Moment hierarchy for a compass-type model on the trellis lattice, K = (−1, −1, −1)

Spins 1/2 with Pauli matrices σ = (X, Y, Z) sit on the infinite trellis lattice (3³.4²). Its 2D cell has two sites (A1, A2), and A1(1,0) is A1 shifted by (1,0) cells. Each cell's five bonds form three symmetry classes:
class 1, K₁ = −1: x-bonds A1–A1(1,0), A2–A2(1,0) (making chains)
class 2, K₂ = −1: y-bonds A1–A2, A1–A2(1,0) (making chains)
class 3, K₃ = −1: x-bond A1–A2(0,1) (making dimers)
H = Σ K σᵞᵢσᵞⱼ counts each bond once. Here γ is the bond's own axis. Bound the ground-state energy per site, e.

Bounds and proved ranges are rounded outwards (lower ends down, upper ends up). Gaps and percentages come from the printed numbers.

Let k₁, k₂, k₃ be the means of ⟨σᵞσᵞ⟩ over each class. Then e = −k₁ − k₂ − 0.5 k₃. A site's half of its bonds splits by axis into anticommuting sums, with norms (1.5, 1) at A1. Their squares add, so e ≥ −√(1.5² + 1²) ≥ −1.8028.

Any state bounds e from above. These repeat a unit along the given cell vectors, perhaps with commuting or disjoint gates on top, so that interval arithmetic can evaluate them on the infinite lattice.
optimized unit | repeated by | e ≤
two unentangled spins | (1,0) (0,1) | −1.5 + 10⁻⁶
two spins with 5 commuting gates exp(−iθSᶻSᶻ), one a bond, in local axes | (1,0) (0,1) | −1.5856
one 16-site cluster | (4,0) (2,−2) | −1.5752
one 16-site cluster joined by three 4-site gates | (3,1) (2,−2) | −1.5865

The matrix ⟨P†Q⟩ over any list of operators is positive semidefinite in every state. A ground state averaged over symmetries keeps its energy, so entries can be equated under translations and 4 point operations, and many vanish or coincide by spin symmetries and time reversal. Optimizing over the remaining entries, or moments, is a semidefinite program, whose dual certificate is verified in interval arithmetic. The list is centred on A1, with 1 included, and reach is the sum of an operator's sites' distances from the centre, in bonds. For example, with A1, A1(1,0), A2, A2(0,1) as sites 0 to 3, the matrix's real part includes
P \ Q | X₀ | X₁ | X₃ | iZ₀Y₂
X₀ | 1 | k₁ | k₃ | k₂
X₁ | k₁ | 1 | ⟨X₁X₃⟩ | 0
X₃ | k₃ | ⟨X₁X₃⟩ | 1 | 0
iZ₀Y₂ | k₂ | 0 | 0 | 1

rung | operators added (how many) | moments | e ≥ | relative gap to −1.5865 | uncertified k₁, k₂, k₃ | seconds
1 | X, Y, Z to reach 1 (18); H's own bond strings to reach 1 (5) | 10 | −1.8028 | 14% | 0.83, 0.55, 0.83 | <0.1
2 | X, Y, Z to reach 4 (153); H's own bond strings to reach 6 (61) | 196 | −1.8028 | 14% | 0.83, 0.55, 0.83 | 0.1
3 | other Pauli strings on bonds to reach 4 (224) | 522 | −1.6049 | 1.2% | 0.92, 0.23, 0.92 | 0.3
4 | products of spins two steps apart to reach 3 (261) | 1116 | −1.6005 | 0.88% | 0.92, 0.22, 0.92 | 0.9
5 | three-spin products to reach 2 (270) | 1374 | −1.5901 | 0.23% | 0.93, 0.20, 0.93 | 2
6 | H's own bond strings to reach 9 (149); other Pauli strings on bonds to reach 7 (752); products of spins two steps apart to reach 5 (756); three-spin products to reach 4 (1080) | 6998 | −1.5878 | 0.082% | 0.93, 0.19, 0.93 | 110
Three-spin products live on connected triples.

Starting from rung 5's −1.5901, each group of operators is either dropped or extended by one shell, and the extensions' gains were used to choose rung 6:
operators | e ≥ if dropped | next reach (how many) | moments | e ≥ if extended
X, Y, Z | −1.5903 | 5 (228) | 1586 | −1.5901
H's own bond strings | −1.5926 | 7 (94) | 1632 | −1.5896
other Pauli strings on bonds | −1.5918 | 5 (416) | 1748 | −1.5897
products of spins two steps apart | −1.5907 | 4 (558) | 2074 | −1.5894
three-spin products | −1.6005 | 3 (702) | 1893 | −1.5888
Dropping three-spin products costs most, 0.0104 or 289% of that rung's gap. Of the extensions that were run, that of three-spin products gains most, 0.0013 or 36% of that rung's gap. Adding other Pauli strings on bonds gained 0.1979 at first, but only 0.0017 of that is lost by dropping them now.

Rung 6 raises the −1.8028 found by hand to −1.5878, with a separate certificate that isn't printed. So −1.5878 ≤ e ≤ −1.5865. Diagonalizing 16 sites with periods (4,0) (1,−2) gives an uncertified −1.5870. Minimizing and maximizing a mean under rung 5 and e ≤ −1.5865 bounds it too.
symmetry-averaged mean | rung 6, uncertified | best trial state | proved range
k₁ | 0.935 | 0.938 | 0.893 to 0.956
k₂ | 0.187 | 0.180 | 0.154 to 0.247
k₃ | 0.933 | 0.936 | 0.890 to 0.955

At other values of K₃, rung 5 and a state with commuting gates, its repeating unit and angles chosen afresh for each row, give these bounds, beside the rung's uncertified means:
K₃ | e ≥ | e ≤ | relative gap | k₁ | k₂ | k₃
−1.75 | −1.9447 | −1.9426 | 0.11% | 0.96 | 0.15 | 0.96
−1.5 | −1.8253 | −1.8227 | 0.14% | 0.95 | 0.16 | 0.95
−1.25 | −1.7070 | −1.7036 | 0.20% | 0.94 | 0.18 | 0.94
−0.75 | −1.4756 | −1.4690 | 0.45% | 0.91 | 0.23 | 0.90
−0.5 | −1.3648 | −1.3545 | 0.76% | 0.87 | 0.27 | 0.86
0 | −1.1902 | −1.1357 | 4.8% | 0.60 | 0.59 | 0.00